A lower bound worked in full for the fulminate ion (CNO⁻), (4e, 4o)

The model geometry is linear, with these bond lengths in Å: C–N 1.19; N–O 1.24. H is the Coulomb Hamiltonian of 4 electrons in the 4 natural orbitals of a ¹A₁ CASSCF/cc-pVDZ solution, with 9 inner orbitals (7 a₁, 1 b₁, 1 b₂) kept full.

Orbitals (C2v labels; main atomic weights):
1 (b₁), 2 (b₂): π(C–N); N 2p 52%, C 2p 43%
3 (b₁), 4 (b₂): π*(C–N); C 2p 55%, N 2p 37%

With E_pq = Σ_σ a†_pσ a_qσ, and leaving out the constant energy of the nuclei and inner orbitals, H = Σ h_pq E_pq + ½ Σ (pq|rs)(E_pq E_rs − δ_qr E_ps). The integrals below, rounded to whole millihartrees (mEh), define this finite model, whose lower bounds say nothing about the continuum. Those not related to them by permutation symmetry are zero.
h₁₁ = −1656, h₂₂ = −1656, h₃₃ = −1248, h₄₄ = −1248, h₁₃ = −137, h₂₄ = 137
(11|11) = 520, (22|22) = 520, (33|33) = 552, (44|44) = 552, (11|22) = 478, (11|33) = 520, (11|44) = 483, (22|33) = 483, (22|44) = 520, (33|44) = 509
(12|12) = 21, (13|13) = 153, (14|14) = 15, (23|23) = 15, (24|24) = 153, (34|34) = 21
(11|13) = 49, (11|24) = −45, (12|14) = −2, (12|23) = 2, (12|34) = −18, (13|22) = 45, (13|24) = −124, (13|33) = 40, (13|44) = 37, (14|23) = −15, (14|34) = 1, (22|24) = −49, (23|34) = −1, (24|33) = −37, (24|44) = −40

Enclose its lowest singlet energy E by a trial state and a certificate short enough to check.

Energy bounds are rounded outwards (lower ones down, upper ones up), and floors on eigenvalues and the certificate's constant are rounded down. Gaps come from the printed energies.

The determinant Φ with occupations |2200⟩ has E₀ = 2h₁₁ + 2h₂₂ + (11|11) + (22|22) + 4(11|22) − 2(12|12) = −3714. These orthogonal functions have its spin:
E₃₁E₄₂Φ, with squared norm 4 and coupling to Φ 4(13|24) − 2(14|23) = −466
E₃₁²Φ/2, with coupling to Φ (13|13) = 153, lies −2h₁₁ + 2h₃₃ − (11|11) + (33|33) − 4(11|22) + 4(22|33) + 2(12|12) − 2(23|23) = 880 above it
E₄₂²Φ/2, with coupling to Φ (24|24) = 153
E₃₁²E₄₂²Φ/4, with coupling to Φ 0
On Φ and these, H − E₀ has the lower triangle [0; −466, 4676; 153, −460, 880; 153, −460, 0, 880; 0, −466, 153, 153, 1820]. The coefficients 1, 0.07, −0.13, −0.13, 0.04 give E ≤ −3714 − 78.2796/1.055 ≤ −3788.19. Full CI, which is numerically exact, gives E ≤ −3790.340, so the correlation energy E₀ − E is 76.340 mEh.

On 4 electrons, H is a sum over pairs of K = (h + h′)/3 + v, where h and h′ act on the pair's two electrons and v is their repulsion. A singlet has on average 3 singlet and 3 triplet pairs. Each costs at least K's lowest eigenvalue for its spin (the D condition). The normalized pair 11 has 2×(−1656)/3 + 520 = −584.0, and 12 has (−1656 − 1656)/3 + 478 ± 21. Here are K's blocks, as rounded lower triangles, each with a floor on its eigenvalues that was proved by exact elimination.
Singlet 11, 13, 22, 24, 33, 44: [−584.0; 4.7, −295.0; 21.0, 2.8, −584.0; −2.8, −33.0, −4.7, −295.0; 153.0, −8.0, 15.0, −1.4, −280.0; 15.0, 1.4, 153.0, 8.0, 21.0, −280.0] ≥ −658.4
Singlet 12, 14, 23, 34: [−605.0; −1.3, −470.0; 1.3, −142.0, −470.0; −139.0, −7.7, 7.7, −302.0] ≥ −659.3
Triplet 12, 14, 23, 34: [−647.0; 2.7, −500.0; 2.7, 106.0, −500.0; −109.0, −9.7, −9.7, −344.0] ≥ −682.2
Triplet 13, 24: [−601.0; −3.0, −601.0] ≥ −604.0
So E ≥ −3×659.3 − 3×682.2 = −4024.5, a gap of 307% of the correlation energy.

Holes give the Q condition. The full shell has the Fock elements F₁₁ = −1656 + 520 + 2×478 − 21 + 2×520 − 153 + 2×483 − 15 = 1637, F₂₂ = −1656 + 520 + 2×478 − 21 + 2×483 − 15 + 2×520 − 153 = 1637, F₃₃ = −1248 + 552 + 2×520 − 153 + 2×483 − 15 + 2×509 − 21 = 2139, F₄₄ = −1248 + 552 + 2×483 − 15 + 2×520 − 153 + 2×509 − 21 = 2139, F₁₃ = 113 and F₂₄ = −113, and the energy tr(h + F) = 1744. Its 4 holes have −F for h and the same repulsion, and form 3 singlet and 3 triplet pairs.
Singlet 11, 13, 22, 24, 33, 44: [−571.3; 16.0, −585.7; 21.0, 2.8, −571.3; −2.8, −33.0, −16.0, −585.7; 153.0, 3.3, 15.0, −1.4, −874.0; 15.0, 1.4, 153.0, −3.3, 21.0, −874.0] ≥ −948.6
Singlet 12, 14, 23, 34: [−592.3; −9.3, −760.7; 9.3, −142.0, −760.7; −139.0, 0.3, −0.3, −896.0] ≥ −950.1
Triplet 12, 14, 23, 34: [−634.3; −5.3, −790.7; −5.3, 106.0, −790.7; −109.0, −1.7, −1.7, −938.0] ≥ −973.2
Triplet 13, 24: [−891.7; −3.0, −891.7] ≥ −894.7
So E ≥ 1744 − 3×950.1 − 3×973.2 = −4025.9, a gap of 309%.

Subtracting squares first does better. Let γ_pq = ⟨E_pq⟩ and Γ_pq,rs = Σ_στ ⟨a†_pσ a†_qτ a_sτ a_rσ⟩ = Γ_qp,sr = Γ_rs,pq in a real state, so that ⟨H⟩ = Σ h_pq γ_pq + ½ Σ (pr|qs) Γ_pq,rs. ‖B‖² is ⟨B†B⟩ summed over any spin components, and P†_pq = a†_p↑a†_q↓ + a†_q↑a†_p↓ (one term if p = q).
s₁ = ‖E₁₃ − 0.6E₂₄ + 0.24E₃₁ − 0.22E₄₂‖² = 0.0576γ₁₁ + 0.0484γ₂₂ + γ₃₃ + 0.36γ₄₄ + 1.0576Γ₁₃,₃₁ + 0.4084Γ₂₄,₄₂ + 0.48Γ₁₁,₃₃ − 0.728Γ₁₂,₃₄ − 1.3056Γ₁₄,₃₂ + 0.264Γ₂₂,₄₄
s₂ = ‖P†₁₁ + 0.86P†₂₂ + 0.2P†₃₃ + 0.18P†₄₄‖² = 1.812 − γ₁₁ − 0.7396γ₂₂ − 0.04γ₃₃ − 0.0324γ₄₄ + 0.5Γ₁₁,₁₁ + 0.3698Γ₂₂,₂₂ + 0.02Γ₃₃,₃₃ + 0.0162Γ₄₄,₄₄ + 0.86Γ₁₁,₂₂ + 0.2Γ₁₁,₃₃ + 0.18Γ₁₁,₄₄ + 0.172Γ₂₂,₃₃ + 0.1548Γ₂₂,₄₄ + 0.036Γ₃₃,₄₄
s₃ = ‖E₂₄ + 0.15E₄₂ − 0.13E₃₁ − 0.01E₁₁‖² = 0.017γ₁₁ + 0.0225γ₂₂ + γ₄₄ + 0.0001Γ₁₁,₁₁ + 0.0169Γ₁₃,₃₁ + 1.0225Γ₂₄,₄₂ + 0.0026Γ₁₁,₁₃ − 0.023Γ₁₂,₁₄ − 0.26Γ₁₂,₃₄ − 0.039Γ₁₄,₃₂ + 0.3Γ₂₂,₄₄
s₄ = ‖E₂₃ − 0.9E₁₄ − 0.3E₄₃ + 0.14E₂₁‖² = 0.0196γ₁₁ + 1.09γ₃₃ + 0.81γ₄₄ + 0.28γ₁₃ + 0.0196Γ₁₂,₂₁ + 0.81Γ₁₄,₄₁ + Γ₂₃,₃₂ + 0.09Γ₃₄,₄₃ − 0.252Γ₁₁,₂₄ + 0.28Γ₁₂,₂₃ − 1.8Γ₁₃,₄₂ + 0.54Γ₁₃,₄₄ − 0.084Γ₁₄,₂₃ − 0.6Γ₂₃,₃₄
s₅ = ‖P†₂₂ − 0.86P†₂₄ + 0.39P†₁₃‖² = 2.7834 − 0.1521γ₁₁ − 1.7396γ₂₂ − 0.1521γ₃₃ − 0.7396γ₄₄ + 1.72γ₂₄ + 0.1521Γ₁₃,₁₃ + 0.1521Γ₁₃,₃₁ + 0.5Γ₂₂,₂₂ + 0.7396Γ₂₄,₂₄ + 0.7396Γ₂₄,₄₂ + 0.78Γ₁₃,₂₂ − 0.6708Γ₁₃,₂₄ − 0.6708Γ₁₃,₄₂ − 1.72Γ₂₂,₂₄
s₆ = ‖P†₁₂ − 0.16P†₃₄ − 0.14P†₂₃ − 0.09P†₁₄‖² = 2.1066 − 1.0081γ₁₁ − 1.0196γ₂₂ − 0.0452γ₃₃ − 0.0337γ₄₄ + 0.2512γ₁₃ + 0.1352γ₂₄ + Γ₁₂,₁₂ + Γ₁₂,₂₁ + 0.0081Γ₁₄,₁₄ + 0.0081Γ₁₄,₄₁ + 0.0196Γ₂₃,₂₃ + 0.0196Γ₂₃,₃₂ + 0.0256Γ₃₄,₃₄ + 0.0256Γ₃₄,₄₃ − 0.18Γ₁₂,₁₄ − 0.28Γ₁₂,₂₃ − 0.28Γ₁₂,₃₂ − 0.32Γ₁₂,₃₄ − 0.18Γ₁₂,₄₁ − 0.32Γ₁₂,₄₃ + 0.0252Γ₁₄,₂₃ + 0.0252Γ₁₄,₃₂ + 0.0288Γ₁₄,₃₄ + 0.0288Γ₁₄,₄₃ + 0.0448Γ₂₃,₃₄ + 0.0448Γ₂₃,₄₃
s₇ = ‖P†₂₂ − 0.87P†₁₁ + 0.13P†₄₄ − 0.1P†₃₃‖² = 1.7838 − 0.7569γ₁₁ − γ₂₂ − 0.01γ₃₃ − 0.0169γ₄₄ + 0.37845Γ₁₁,₁₁ + 0.5Γ₂₂,₂₂ + 0.005Γ₃₃,₃₃ + 0.00845Γ₄₄,₄₄ − 0.87Γ₁₁,₂₂ + 0.087Γ₁₁,₃₃ − 0.1131Γ₁₁,₄₄ − 0.1Γ₂₂,₃₃ + 0.13Γ₂₂,₄₄ − 0.013Γ₃₃,₄₄
s₈ = ‖E₁₄ + 0.74E₂₃ − 0.44E₄₃ + 0.2E₂₁‖² = 0.04γ₁₁ + 0.7412γ₃₃ + γ₄₄ + 0.296γ₁₃ + 0.04Γ₁₂,₂₁ + Γ₁₄,₄₁ + 0.5476Γ₂₃,₃₂ + 0.1936Γ₃₄,₄₃ + 0.4Γ₁₁,₂₄ + 0.296Γ₁₂,₂₃ + 1.48Γ₁₃,₄₂ − 0.88Γ₁₃,₄₄ − 0.176Γ₁₄,₂₃ − 0.6512Γ₂₃,₃₄
s₉ = ‖P†₁₄ + 0.8P†₂₃ + 0.19P†₁₂ − 0.06P†₃₄‖² = 3.3594 − 1.0361γ₁₁ − 0.6761γ₂₂ − 0.6436γ₃₃ − 1.0036γ₄₄ − 0.184γ₁₃ − 0.284γ₂₄ + 0.0361Γ₁₂,₁₂ + 0.0361Γ₁₂,₂₁ + Γ₁₄,₁₄ + Γ₁₄,₄₁ + 0.64Γ₂₃,₂₃ + 0.64Γ₂₃,₃₂ + 0.0036Γ₃₄,₃₄ + 0.0036Γ₃₄,₄₃ + 0.38Γ₁₂,₁₄ + 0.304Γ₁₂,₂₃ + 0.304Γ₁₂,₃₂ − 0.0228Γ₁₂,₃₄ + 0.38Γ₁₂,₄₁ − 0.0228Γ₁₂,₄₃ + 1.6Γ₁₄,₂₃ + 1.6Γ₁₄,₃₂ − 0.12Γ₁₄,₃₄ − 0.12Γ₁₄,₄₃ − 0.096Γ₂₃,₃₄ − 0.096Γ₂₃,₄₃

In ⟨H⟩ − 240.1s₁ − 78.5s₂ − 153s₃ − 45s₄ − 7.1s₅ − 49s₆ − 55.5s₇ − 17s₈ − 13s₉, these coefficients change:
constant: −1.812×78.5 − 2.7834×7.1 − 2.1066×49 − 1.7838×55.5 − 3.3594×13 ≥ −407.91
γ₁₁: −1656 − 0.0576×240.1 + 78.5 − 0.017×153 − 0.0196×45 + 0.1521×7.1 + 1.0081×49 + 0.7569×55.5 − 0.04×17 + 1.0361×13 ≈ −1489.54
γ₂₂: −1656 − 0.0484×240.1 + 0.7396×78.5 − 0.0225×153 + 1.7396×7.1 + 1.0196×49 + 55.5 + 0.6761×13 ≈ −1486.4
γ₃₃: −1248 − 240.1 + 0.04×78.5 − 1.09×45 + 0.1521×7.1 + 0.0452×49 + 0.01×55.5 − 0.7412×17 + 0.6436×13 ≈ −1534.39
γ₄₄: −1248 − 0.36×240.1 + 0.0324×78.5 − 153 − 0.81×45 + 0.7396×7.1 + 0.0337×49 + 0.0169×55.5 − 17 + 1.0036×13 ≈ −1517.46
γ₁₃: −274 − 0.28×45 − 0.2512×49 − 0.296×17 + 0.184×13 ≈ −301.55
γ₂₄: 274 − 1.72×7.1 − 0.1352×49 + 0.284×13 ≈ 258.86
Γ₁₁,₁₁: 260 − 0.5×78.5 − 0.0001×153 − 0.37845×55.5 ≈ 199.73
Γ₁₂,₁₂: 478 − 49 − 0.0361×13 ≈ 428.53
Γ₁₂,₂₁: 21 − 0.0196×45 − 49 − 0.04×17 − 0.0361×13 ≈ −30.03
Γ₁₃,₁₃: 520 − 0.1521×7.1 ≈ 518.92
Γ₁₃,₃₁: 153 − 1.0576×240.1 − 0.0169×153 − 0.1521×7.1 ≈ −104.6
Γ₁₄,₁₄: 483 − 0.0081×49 − 13 ≈ 469.6
Γ₁₄,₄₁: 15 − 0.81×45 − 0.0081×49 − 17 − 13 ≈ −51.85
Γ₂₂,₂₂: 260 − 0.3698×78.5 − 0.5×7.1 − 0.5×55.5 ≈ 199.67
Γ₂₃,₂₃: 483 − 0.0196×49 − 0.64×13 ≈ 473.72
Γ₂₃,₃₂: 15 − 45 − 0.0196×49 − 0.5476×17 − 0.64×13 ≈ −48.59
Γ₂₄,₂₄: 520 − 0.7396×7.1 ≈ 514.75
Γ₂₄,₄₂: 153 − 0.4084×240.1 − 1.0225×153 − 0.7396×7.1 ≈ −106.75
Γ₃₃,₃₃: 276 − 0.02×78.5 − 0.005×55.5 ≈ 274.15
Γ₃₄,₃₄: 509 − 0.0256×49 − 0.0036×13 ≈ 507.7
Γ₃₄,₄₃: 21 − 0.09×45 − 0.0256×49 − 0.1936×17 − 0.0036×13 ≈ 12.36
Γ₄₄,₄₄: 276 − 0.0162×78.5 − 0.00845×55.5 ≈ 274.26
Γ₁₁,₁₃: 98 − 0.0026×153 ≈ 97.6
Γ₁₁,₂₂: 21 − 0.86×78.5 + 0.87×55.5 ≈ 1.78
Γ₁₁,₂₄: −4 + 0.252×45 − 0.4×17 = 0.54
Γ₁₁,₃₃: 153 − 0.48×240.1 − 0.2×78.5 − 0.087×55.5 ≈ 17.22
Γ₁₁,₄₄: 15 − 0.18×78.5 + 0.1131×55.5 ≈ 7.15
Γ₁₂,₁₄: −90 + 0.023×153 + 0.18×49 − 0.38×13 ≈ −82.6
Γ₁₂,₂₃: 4 − 0.28×45 + 0.28×49 − 0.296×17 − 0.304×13 ≈ −3.86
Γ₁₂,₃₂: 90 + 0.28×49 − 0.304×13 ≈ 99.77
Γ₁₂,₃₄: −248 + 0.728×240.1 + 0.26×153 + 0.32×49 + 0.0228×13 ≈ −17.45
Γ₁₂,₄₁: −4 + 0.18×49 − 0.38×13 = −0.12
Γ₁₂,₄₃: −30 + 0.32×49 + 0.0228×13 ≈ −14.02
Γ₁₃,₂₂: 4 − 0.78×7.1 ≈ −1.54
Γ₁₃,₂₄: −36 + 0.6708×7.1 ≈ −31.24
Γ₁₃,₄₂: −30 + 1.8×45 + 0.6708×7.1 − 1.48×17 ≈ 30.6
Γ₁₃,₄₄: 2 − 0.54×45 + 0.88×17 = −7.34
Γ₁₄,₂₃: −36 + 0.084×45 − 0.0252×49 + 0.176×17 − 1.6×13 ≈ −51.26
Γ₁₄,₃₂: −248 + 1.3056×240.1 + 0.039×153 − 0.0252×49 − 1.6×13 ≈ 49.41
Γ₁₄,₃₄: 74 − 0.0288×49 + 0.12×13 ≈ 74.15
Γ₁₄,₄₃: 2 − 0.0288×49 + 0.12×13 ≈ 2.15
Γ₂₂,₂₄: −98 + 1.72×7.1 ≈ −85.79
Γ₂₂,₃₃: 15 − 0.172×78.5 + 0.1×55.5 ≈ 7.05
Γ₂₂,₄₄: 153 − 0.264×240.1 − 0.1548×78.5 − 0.3×153 − 0.13×55.5 ≈ 24.35
Γ₂₃,₃₄: −2 + 0.6×45 − 0.0448×49 + 0.6512×17 + 0.096×13 ≈ 35.12
Γ₂₃,₄₃: −74 − 0.0448×49 + 0.096×13 ≈ −74.95
Γ₃₃,₄₄: 21 − 0.036×78.5 + 0.013×55.5 ≈ 18.9
Sharing each, unrounded, among its equal moments gives new integrals, and a new K.
Singlet 11, 13, 22, 24, 33, 44: [−593.56; −2.06, −593.65; 1.78, −1.09, −591.59; 0.38, −0.32, 0.35, −593.29; 17.22, −14.51, 7.05, −1.41, −474.62; 7.15, −5.19, 24.35, 4.44, 18.90, −463.12] ≥ −596.28
Singlet 12, 14, 23, 34: [−593.48; 1.78, −584.58; −2.31, −0.93, −581.80; −15.74, −12.11, 23.23, −497.23] ≥ −596.22
Triplet 12, 14, 23, 34: [−533.42; 1.90, −480.88; −1.56, −50.33, −484.62; −1.71, −14.26, 11.89, −521.94] ≥ −533.68
Triplet 13, 24: [−384.46; −30.92, −379.79] ≥ −413.14
So E ≥ −407.91 − 3×596.28 − 3×533.68 = −3797.79, a gap of 9.8%, and with the short trial state −3797.79 ≤ E ≤ −3788.19.

What each square buys, with the weights optimized afresh each time:
square | E ≥ with those up to it | E ≥ with all but it
s₁ | −3863.1 | −3977.1
s₂ | −3848.7 | −3847.5
s₃ | −3823.2 | −3826.5
s₄ | −3822.0 | −3806.9
s₅ | −3821.6 | −3803.1
s₆ | −3820.6 | −3821.6
s₇ | −3802.6 | −3820.6
s₈ | −3800.6 | −3801.2
s₉ | −3797.6 | −3800.6

A semidefinite program over all squares of aa, a†a† and a†a (DQG) certifies −3792.71 (a gap of 3.1%, in 0.07 s). Adding T1 and T2′, the sums of two squares of cubic operators whose three-electron terms cancel, gives −3791.040 (a gap of 0.92%, in 0.2 s).